Random springs in a harmonic rock-salt lattice: the zero-point energy

Atoms of mass 1 (A) and 3 (B) on an infinite rock-salt lattice of A and B atoms move in three dimensions. A spring along the unit vector d costs ½K(d·(x_i − x_j))², with K = 4 to first neighbours (3 springs per atom) and K = 1 to second neighbours (6 springs per atom). Independently, with probability 1/2, each spring has its stiffness multiplied by 4.
Bound the quantum ground-state energy per atom, e, with ħ = 1.

Bounds and ranges, including those in percent, are rounded outwards (lower ends down, upper ends up). Gaps and other percentages come from the printed bounds.

Let ξ = 1 or 4 be the factor on a spring's stiffness, so that ξ_k = ⟨ξᵏ⟩ = 5/2, 17/2, 65/2, 257/2. With D the force-constant matrix in mass-weighted coordinates, e = ½ tr √D per atom. This is 3.9520 to 3.9533 if every ξ = 1, and 7.9041 to 7.9066 if every ξ = 4. It is jointly concave in the ξ's and, as a trace norm, jointly convex in their square roots. By Jensen's inequality, the uniform crystal with ξ = 5/2 gives e ≤ 6.251, and that with ξ = 9/4 = ⟨√ξ⟩² gives e ≥ 5.928. The latter is also the energy of two pure domains, up to rounding.

At most μ₀ = 3 modes per atom can have ω > 0. The moments μ_k = tr Dᵏ per atom are sums over closed walks on the springs. Staying on one has the weight K(1/m_i + 1/m_j), and stepping to another at the same atom ±K/m times the cosine of their angle. Using one spring j times brings a factor ξ_j:
μ₁ = 24ξ₁ = 60
μ₂ = (296/3)ξ₂ + 180ξ₁² = 5891/3
μ₃ = 480ξ₃ + (6352/3)ξ₁ξ₂ + (9772/9)ξ₁³ = 1396055/18
μ₄ = (66848/27)ξ₄ + (39616/3)ξ₁ξ₃ + (18854/3)ξ₂² + (220028/9)ξ₁²ξ₂ + (42191/9)ξ₁⁴ ≈ 3327045

Now 2e sums ω over the modes, and μ_k sums ω²ᵏ. By Hölder's inequality, e ≤ ½√(μ₀μ₁) ≤ 6.709 and e ≥ ½√(μ₁³/μ₂) ≥ 5.244. Polynomials that are nonnegative for ω ≥ 0 and have no odd power beyond ω, summed over the modes, do better:
(ω − 3)²(ω − 7)²(ω² + 20ω + 121) = ω⁶ − 137ω⁴ + 9223ω² − 42000ω + 53361 ≥ 0, so 84000e ≤ 53361μ₀ + 9223μ₁ − 137μ₂ + μ₃, or e ≤ 6.215.
ω(ω − 4)²(ω − 7)²(149ω³ + 3278ω² + 25589ω + 74536) = 149ω⁸ − 20154ω⁶ + 987029ω⁴ − 25852400ω² + 58436224ω ≥ 0, so 116872448e ≥ 25852400μ₁ − 987029μ₂ + 20154μ₃ − 149μ₄, or e ≥ 5.821.

Such polynomials with n double roots need the moments up to μ_2n, and the best roots are Gauss nodes. The moments are exact, from an expansion in the fluctuations of ξ with the listed number of terms.
n | μ_2n/μ_(2n−1) | terms | e ≥ | e ≤ | gap/upper bound | seconds from n − 1 to n
2 | 42.9 | 10416 | 5.839 | 6.201 | 5.8% | 0.02
3 | 46.6 | 312168 | 6.029 | 6.147 | 1.9% | 1
In all, 6.029 ≤ e ≤ 6.147.

The random mixture lies 1.6% to 3.7% above two pure domains. At other probabilities, with n = 3 or the domains for the lower bound:
probability | μ₁ | μ₂ | e ≥ | e ≤ | excess over domains
0.1 | 31.2 | 8263/15 | 4.347 (domains) | 4.446 | at most 2.3%
0.25 | 42 | 12239/12 | 4.970 | 5.121 | 0.5% to 3.7%
0.75 | 78 | 37319/12 | 6.985 | 7.075 | 0.9% to 2.3%
0.9 | 88.8 | 58423/15 | 7.517 | 7.592 | 0.07% to 1.11%